A Bose mixture of 4 + 5 particles with masses 1 and 3

In the 3D continuum (ħ = 1), 4 bosons A of mass 1 and 5 bosons B of mass 3 attract through −g/r, with g = 1 for AA, 1 for BB and 4 for AB. Bound the lowest energy E at zero total momentum.

Final and intermediate bounds are rounded outwards (lower ones down, upper ones up). Gaps come from the printed bounds.

1. Sharing the kinetic energy. Give like pairs k = (pᵢ − pⱼ)/2, and unlike ones, with i in A, k = xpᵢ − ypⱼ, where x + y = 1. Each k is conjugate to its pair's separation, so if the kinetic energy is Σ ak², H is a sum of hydrogen atoms, each at least −g²/(4a). Let S and S′ be each species' sum of p², and ±Q its total momentum. Then Σ k² is (4S − Q²)/4 over AA, (5S′ − Q²)/4 over BB, and 5x²S + 4y²S′ + 2xyQ² over AB. Matching the kinetic energy fixes the three a. The best x below comes from a scan.
x = 1/2: (74/243)(4S − Q²)/4 + (2/243)(5S′ − Q²)/4 + (38/243)(5S/4 + S′ + Q²/2) = S/2 + S′/6,
so E ≥ −(6·1²/(74/243) + 10·1²/(2/243) + 20·4²/(38/243))/4 ≥ −820.3.
x = 3/4: (2/19)(4S − Q²)/4 + (2/19)(5S′ − Q²)/4 + (8/57)(45S/16 + S′/4 + 3Q²/8) = S/2 + S′/6,
so E ≥ −(6·1²/(2/19) + 10·1²/(2/19) + 20·4²/(8/57))/4 = −608.
x = 0.6: (122/529)(4S − Q²)/4 + (30/529)(5S′ − Q²)/4 + (475/3174)(1.8S + 0.64S′ + 0.48Q²) = S/2 + S′/6,
so E ≥ −(6·1²/(122/529) + 10·1²/(30/529) + 20·4²/(475/3174))/4 ≥ −585.2.

2. Local energy. For ψ > 0, E is at least the least Hψ/ψ (Barta). Take a product of e^(−cr) over pairs, with c = μg and μ the reduced mass. Every 1/r cancels, each pair leaves −c²/(2μ), and each angle leaves −w cos θ, with w the product of the corner's two c over its mass. Maximize each triangle's three angles together. With unit vectors eᵢ along the opposite sides, taken round the triangle, Σ wᵢ cos θᵢ = w₁w₂w₃(Σ 1/wᵢ² − |Σ eᵢ/wᵢ|²)/2. Drop the square, unless one 1/w outweighs the other two: then the maximum is on a line, the two larger w less the smallest. Here c = 1/2 for AA, 3/2 for BB and 3 for AB, and the pairs leave −6·(1/4) − 10·(3/4) − 20·6 = −129.
Four triangles AAA: w = 1/4, 1/4, 1/4 give at most 3·(1/4)/2 = 0.375
30 triangles AAB: w = 3/2, 3/2, 3 give at most (3·(3/2)/(3/2) + 3·(3/2)/(3/2) + (3/2)·(3/2)/3)/2 = 3.375
40 triangles ABB: w = 9, 3/2, 3/2 give at most (9·(3/2)/(3/2) + 9·(3/2)/(3/2) + (3/2)·(3/2)/9)/2 = 9.125
Ten triangles BBB: w = 3/4, 3/4, 3/4 give at most 3·(3/4)/2 = 1.125
So E ≥ −129 − 4·0.375 − 30·3.375 − 40·9.125 − 10·1.125 = −608.

3. Product states. Any state bounds E from above, by −V²/(4T) after the best dilation, where V is its attraction and T its kinetic energy less the centre of mass's. N particles of mass m add N(1/m − 1/19)⟨p²⟩/2 to T. Clouds from e^(−ar) and e^(−br) have ⟨1/r₁₂⟩ = ab(a² + 3ab + b²)/(a + b)³, which is 5a/8 at a = b. For e^(−ar²/2) and e^(−br²/2) it's 2√(ab/(π(a + b))). T is 36/19 of an A's ⟨p²⟩ plus 40/57 of a B's.
With A in e^(−7r) and B in e^(−10r), T = (36/19)·49 + (40/57)·100 = 9292/57 and V = 6·5·7/8 + 10·5·10/8 + 80·7·10·(7² + 3·7·10 + 10²)/17³ ≥ 497.95. So E ≤ −497.95²/(4·(9292/57)) ≤ −380.2.
With A in e^(−7r²/2) and B in e^(−13r²/2), T = 1.5·((36/19)·7 + (40/57)·13) = 638/19 and V = (2/√π)(6·√(7/2) + 10·√(13/2) + 80·√4.55) ≥ 233.98. So E ≤ −233.98²/(4·(638/19)) ≤ −407.5.

Result: −585.2 ≤ E ≤ −407.5. Relative to the trial state's total binding, 407.5, the gaps are 101% (shared kinetic energy at x = 1/2), 49.2% (shared kinetic energy at x = 3/4), 43.6% (shared kinetic energy at x = 0.6) and 49.2% (local energy). Alone, each species' energy is at least −N²(N − 1)mg²/16 (Hall–Post), or −3 − 75/4 in all, so mixing gains at least 385.7.

Second case. 4 bosons A of mass 1 and 5 bosons B of mass 3 attract through −g/r, with g = 4 for AA, 1 for BB and 2 for AB.

1. Sharing the kinetic energy.
x = 1/2: (74/243)(4S − Q²)/4 + (2/243)(5S′ − Q²)/4 + (38/243)(5S/4 + S′ + Q²/2) = S/2 + S′/6,
so E ≥ −(6·4²/(74/243) + 10·1²/(2/243) + 20·2²/(38/243))/4 ≥ −510.5.
x = 3/4: (2/19)(4S − Q²)/4 + (2/19)(5S′ − Q²)/4 + (8/57)(45S/16 + S′/4 + 3Q²/8) = S/2 + S′/6,
so E ≥ −(6·4²/(2/19) + 10·1²/(2/19) + 20·2²/(8/57))/4 = −1577/4 ≥ −394.3.
x = 0.6: (122/529)(4S − Q²)/4 + (30/529)(5S′ − Q²)/4 + (475/3174)(1.8S + 0.64S′ + 0.48Q²) = S/2 + S′/6,
so E ≥ −(6·4²/(122/529) + 10·1²/(30/529) + 20·2²/(475/3174))/4 ≥ −281.8.

2. Local energy. Here c = 2 for AA, 3/2 for BB and 3/2 for AB, and the pairs leave −6·4 − 10·(3/4) − 20·(3/2) = −123/2.
Four triangles AAA: w = 4, 4, 4 give at most 3·4/2 = 6
30 triangles AAB: w = 3, 3, 3/4 give at most 3 + 3 − 3/4 = 5.25
40 triangles ABB: w = 9/4, 3/4, 3/4 give at most ((9/4)·(3/4)/(3/4) + (9/4)·(3/4)/(3/4) + (3/4)·(3/4)/(9/4))/2 = 2.375
Ten triangles BBB: w = 3/4, 3/4, 3/4 give at most 3·(3/4)/2 = 1.125
So E ≥ −123/2 − 4·6 − 30·5.25 − 40·2.375 − 10·1.125 = −1397/4 ≥ −349.3.

3. Product states. T is 36/19 of an A's ⟨p²⟩ plus 40/57 of a B's.
With A in e^(−7r) and B in e^(−9r), T = (36/19)·49 + (40/57)·81 = 2844/19 and V = 24·5·7/8 + 10·5·9/8 + 40·7·9·(7² + 3·7·9 + 9²)/16³ ≥ 357.50. So E ≤ −357.50²/(4·(2844/19)) ≤ −213.4.
With A in e^(−5r²/2) and B in e^(−4r²), T = 1.5·((36/19)·5 + (40/57)·8) = 430/19 and V = (2/√π)(24·√(5/2) + 10·√4 + 40·√(40/13)) ≥ 144.55. So E ≤ −144.55²/(4·(430/19)) ≤ −230.8.

Result: −281.8 ≤ E ≤ −230.8. Relative to the trial state's total binding, 230.8, the gaps are 121% (shared kinetic energy at x = 1/2), 70.8% (shared kinetic energy at x = 3/4), 22.1% (shared kinetic energy at x = 0.6) and 51.3% (local energy). Alone, each species' energy is at least −N²(N − 1)mg²/16 (Hall–Post), or −48 − 75/4 in all, so mixing gains at least 164.0.

Third case. 4 bosons A of mass 1 and 5 bosons B of mass 3 attract through −g/r, with g = 2 for AA, 3 for BB and 4 for AB.

1. Sharing the kinetic energy.
x = 1/2: (74/243)(4S − Q²)/4 + (2/243)(5S′ − Q²)/4 + (38/243)(5S/4 + S′ + Q²/2) = S/2 + S′/6,
so E ≥ −(6·2²/(74/243) + 10·3²/(2/243) + 20·4²/(38/243))/4 ≥ −3266.
x = 3/4: (2/19)(4S − Q²)/4 + (2/19)(5S′ − Q²)/4 + (8/57)(45S/16 + S′/4 + 3Q²/8) = S/2 + S′/6,
so E ≥ −(6·2²/(2/19) + 10·3²/(2/19) + 20·4²/(8/57))/4 = −3363/4 ≥ −841.

2. Local energy. Here c = 1 for AA, 9/2 for BB and 3 for AB, and the pairs leave −6 − 10·(27/4) − 20·6 = −387/2.
Four triangles AAA: w = 1, 1, 1 give at most 3·1/2 = 1.5
30 triangles AAB: w = 3, 3, 3 give at most 3·3/2 = 4.5
40 triangles ABB: w = 9, 9/2, 9/2 give at most (9·(9/2)/(9/2) + 9·(9/2)/(9/2) + (9/2)·(9/2)/9)/2 ≤ 10.13
Ten triangles BBB: w = 27/4, 27/4, 27/4 give at most 3·(27/4)/2 ≤ 10.13
So E ≥ −387/2 − 4·1.5 − 30·4.5 − 40·10.13 − 10·10.13 = −841.

3. Product states. T is 36/19 of an A's ⟨p²⟩ plus 40/57 of a B's.
With A in e^(−3r) and B in e^(−5r), T = (36/19)·9 + (40/57)·25 = 1972/57 and V = 12·5·3/8 + 30·5·5/8 + 80·3·5·(3² + 3·3·5 + 5²)/8³ ≥ 301.40. So E ≤ −301.40²/(4·(1972/57)) ≤ −656.
With A in e^(−r²) and B in e^(−5r²/2), T = 1.5·((36/19)·2 + (40/57)·5) = 208/19 and V = (2/√π)(12·√1 + 30·√(5/2) + 80·√(10/7)) ≥ 174.95. So E ≤ −174.95²/(4·(208/19)) ≤ −698.

Result: −841 ≤ E ≤ −698. Relative to the trial state's total binding, 698, the gaps are 368% (shared kinetic energy at x = 1/2), 20.5% (shared kinetic energy at x = 3/4) and 20.5% (local energy). Alone, each species' energy is at least −N²(N − 1)mg²/16 (Hall–Post), or −12 − 675/4 in all, so mixing gains at least 517.